Closed-form bounds for an acyclic C₁₄H₁₆ non-Kekulé diradical in the Hubbard model

The molecule is C₁₄H₁₆, with the SMILES [CH2]C(=C)C(=CC(C=C)=CC=C)C([CH2])=C. Its 14 carbons, numbered in that order, have one π orbital each, and the 13 bonds are 1–2–3, 4–5–6–7–8, 9–10–11, 12–13, 2–4, 4–12, 6–9 and 12–14. The Hamiltonian is H = −t Σ hᵢⱼ + U Σ nᵢ↑nᵢ↓, where hᵢⱼ = Σσ (c†ᵢσ cⱼσ + h.c.) hops along a bond. Here t = 1 and U = 8, so energies are in units of t.

We bracket E₀, the lowest energy of this finite lattice model with 14 π electrons, from the bond graph and its spectrum. Working figures are rounded, while bounds come from interval arithmetic.

Bounds are rounded outwards (lower ones down, upper ones up), and working figures to the nearest. Gaps and percentages come from the printed bounds.

The graph is bipartite, with the eight atoms 1, 3, 4, 6, 8, 10, 13 and 14 on one sublattice and six on the other, so by Lieb's theorem the ground state has spin 1. Its adjacency matrix A has two zero eigenvalues, and the others are ±x, where y = x² solves y⁶ − 13y⁵ + 62y⁴ − 135y³ + 135y² − 52y + 4 = 0. So x = 2.24041, 1.88353, 1.41421, 1.28872, 0.81935 and 0.31739. Dropping the repulsion gives E₀ ≥ −2Σx ≥ −15.928.

Langer and Mattis's bound splits H − 28 by spin, into two copies of Tσ + 2Σsᵢ(nᵢσ − ½), where Tσ is one spin's hopping and sᵢ = 2nᵢ,−σ − 1 = ±1 is conserved. With s the diagonal matrix of those signs, each is at least −½tr√(A² + 4 − 2(As + sA)). Changing sign on one sublattice reverses only the last term, so by concavity it can be dropped:
E₀ ≥ 28 − tr√(A² + 4) ≈ 28 − 2(3.0032 + 2.7473 + 2.4495 + 2.3792 + 2.1613 + 2.0250) − 2×2 = −5.5310, and the certified bound is E₀ ≥ −5.532.

Counting closed walks avoids the eigenvalues. From tr A² = 26, Jensen's inequality gives E₀ ≥ 28 − 14√(13/7 + 4) ≥ −5.883. The graph has 13 bonds, 16 two-bond paths, 17 three-bond paths and four three-armed stars, so tr A⁴ = 2×13 + 4×16 = 90 and tr A⁶ = 2×13 + 12×16 + 6×17 + 12×4 = 368. The Gauss rule with these moments of y = x² has nodes at the roots of 146y² − 703y + 367, 0.596 and 4.219, with weights 9.127 and 4.873. It can only overestimate √(y + 4), whose fourth derivative is negative, so E₀ ≥ −5.538, which recovers 98% of the 0.351 that Jensen lost.

For upper bounds, let the two spins fill the negative levels of −A with opposite staggered potentials ±Δ. At Δ = 3.8, with ω = √(x² + Δ²), each eigenvalue ±x contributes −x²/ω to the hopping energy and Δ/ω to the total staggered moment.

x | eigenvalues | ω | x²/ω | Δ/ω
2.24041 | 2 | 4.411 | 1.138 | 0.861
1.88353 | 2 | 4.241 | 0.837 | 0.896
1.41421 | 2 | 4.055 | 0.493 | 0.937
1.28872 | 2 | 4.013 | 0.414 | 0.947
0.81935 | 2 | 3.887 | 0.173 | 0.978
0.31739 | 2 | 3.813 | 0.026 | 0.997
0.00000 | 2 | 3.800 | 0.000 | 1.000

The hopping energy is −6.162, and the moment per atom is m = 0.9451. Each atom's double occupancy is (1 − mᵢ²)/4, and uneven moments only lower the total, so this spin-density wave's repulsion is at most 28(1 − m²) ≈ 2.990, and E₀ ≤ −3.171. A self-consistent unrestricted determinant reaches −3.187, with |n↑ − n↓| = 0.97 (1, 3, 8, 11, 13, 14), 0.94 (5, 7, 9, 10) and 0.91 (2, 4, 6, 12) on the atoms in brackets.

A product of singlets puts the two-electron ground state on 2–3, 4–5, 6–9, 7–8, 10–11 and 12–14 (4 − √20 = −0.4721 each), and leaves one electron on each of atoms 1 and 13. The other seven bonds average to zero, so E₀ ≤ −2.832.

With the unrestricted determinant, −5.532 ≤ E₀ ≤ −3.187, a gap of 74% of that state's binding energy from separate atoms. Redoing the closed-form constructions at other U gives:

U | E₀ ≥ | ≤ spin-density wave | ≤ product of singlets | gap to the best of these
0.5 | −14.533 | −14.224 | −10.593 | 2.2%
1 | −13.328 | −12.559 | −9.369 | 6.1%
2 | −11.358 | −9.607 | −7.416 | 18%
4 | −8.583 | −5.926 | −4.970 | 45%
16 | −3.094 | −1.614 | −1.477 | 92%